Weighted Anderson clusters for a spin-(½, 2, ½) Heisenberg strip with three sites, one square and two pentagons per cell

Each cell n ∈ ℤ has spins aₙ, bₙ and cₙ of lengths ½, 2 and ½ (ħ = 1), and

H = Σₙ [aₙ·bₙ + aₙ·aₙ₊₁ + bₙ·cₙ + bₙ·cₙ₊₁ + cₙ·bₙ₊₁].

Bound the ground-state energy per cell, e, by sharing each coupling among its copies in a finite cluster, equally and then optimally.

Gaps come from the printed, rounded bounds.

If the translates of K add up to H, then e is at least K's lowest level. All bounds are verified and rounded outwards. On the consecutive sites a₁, b₁, c₁, a₂, b₂, c₂ (written a₁…c₂), equal shares give

K = (1/2) (a₁·b₁ + a₂·b₂ + b₁·c₁ + b₂·c₂) + a₁·a₂ + b₁·c₂ + c₁·b₂.

The lowest sectors of K begin at −4.068 for total spin 0 (6 multiplets), −4.541 for 1 (14), −5.138 for 2 (16) and −4.687 for 3 (15). So e ≥ −5.138.

On b₁…b₃, equal shares give

K = (1/2) (a₂·b₂ + a₃·b₃ + b₁·c₁ + b₂·c₂ + c₁·b₂ + c₂·b₃) + a₂·a₃ + b₁·c₂.

The lowest sectors of K begin at −4.620 for total spin 2 (62 multiplets), −4.821 for 3 (61), −5.0071 for 4 (48) and −4.489 for 5 (32). So e ≥ −5.008.

The lowest multiplet has ⟨a₂·b₂⟩ = −1.407 and ⟨a₃·b₃⟩ = −1.419; ⟨b₁·c₁⟩ = −1.22 and ⟨b₂·c₂⟩ = −0.97; ⟨c₁·b₂⟩ = −1.23 and ⟨c₂·b₃⟩ = −0.91. To first order, moving part of a positive coupling to a copy with a higher mean raises the level. Optimizing and rounding gives

K = 0.5 a₂·b₂ + 0.5 a₃·b₃ + a₂·a₃ + b₂·c₂ + b₁·c₂ + c₂·b₃.

The lowest sectors of K begin at −4.351 for total spin 3, −4.8154 for 4, −4.8154 for 5 and −4.355 for 6. So e ≥ −4.816. These shares leave c₁ out altogether. This cluster's −4.815 in the table below uses the shares before rounding.

Matrix-product states of bond dimension χ give e ≤ −4.437 (χ = 2), −4.624 (χ = 4), −4.683 (χ = 8) and −4.687 (χ = 16 to 48). For 7 of the 12 clusters tried, picked by their results, the table has the lower bound with equal shares, that level's total spin, and the bound with optimized shares. A gap is the distance to −4.687 as a fraction of |e| ≈ 4.687.

cluster | spins | states | equal shares | total spin | gap | optimized | gap | time
a₁…c₂ | 6 | 400 | −5.138 | 2 | 9.6% | −5.138 | 9.6% | 0.02 s
b₁…b₃ | 7 | 2000 | −5.008 | 4 | 6.8% | −4.815 | 2.7% | 0.1 s
c₁…a₄ | 8 | 1600 | −5.338 | 2 | 14% | −5.126 | 9.4% | 0.1 s
a₁…b₃ | 8 | 4000 | −4.894 | 7/2 | 4.4% | −4.744 | 1.2% | 0.2 s
b₁…c₃ | 8 | 4000 | −4.962 | 7/2 | 5.9% | −4.811 | 2.6% | 0.3 s
a₁…c₃ | 9 | 8000 | −4.894 | 3 | 4.4% | −4.744 | 1.2% | 0.3 s
c₁…c₄ | 10 | 16000 | −4.961 | 5/2 | 5.8% | −4.744 | 1.2% | 2 s

So −4.744 ≤ e ≤ −4.687. The lower bound comes from the row a₁…b₃, by a separate certificate that is not printed. On a₁…b₃ optimizing gains 0.150. With the rest kept equal, reweighting aₙ·bₙ alone recovers 1% of the unrounded gain; aₙ·aₙ₊₁ alone, 7%; bₙ·cₙ alone, 17%; cₙ·bₙ₊₁ alone, 18% (separate gains need not add up).

On a₁…c₃, the rounded shares below, listed from left to right, prove e ≥ −4.752. This cluster's −4.744 in the table above uses the shares before rounding. At the optimum, some state of the lowest level gives all copies of a term one mean. The means are uncertified.

term | copies' means at equal shares | new shares | common mean at the optimum | trial state
aₙ·bₙ | −1.48, −1.48, −1.48 | 0.4, 0.2, 0.4 | −1.475 | −1.485
aₙ·aₙ₊₁ | 0.05, 0.05 | 0.5, 0.5 | 0.050 | 0.087
bₙ·cₙ | −1.06, −0.94, −1.06 | −0.01, 1.02, −0.01 | −1.083 | −1.102
bₙ·cₙ₊₁ | −1.16, −1.29 | 0.99, 0.01 | −1.117 | −1.094
cₙ·bₙ₊₁ | −1.29, −1.16 | 0.01, 0.99 | −1.117 | −1.094

With coupling J on cₙ·bₙ₊₁, the cluster b₁…b₃ has these rounded best shares. The upper bounds use χ ≤ 16.

J | equal-share bound | shares of aₙ·bₙ | bₙ·cₙ | cₙ·bₙ₊₁ | e ≥ | e ≤
0.25 | −4.355 | 0.5, 0.5 | 0, 1 | 0, 0.25 | −4.134 | −3.969
0.5 | −4.519 | 0.5, 0.5 | 0, 1 | 0, 0.5 | −4.326 | −4.182
1.5 | −5.574 | 0.25, 0.75 | 0, 1 | 0, 1.5 | −5.395 | −5.265
2 | −6.189 | 0.25, 0.75 | 0, 1 | 0, 2 | −6.024 | −5.891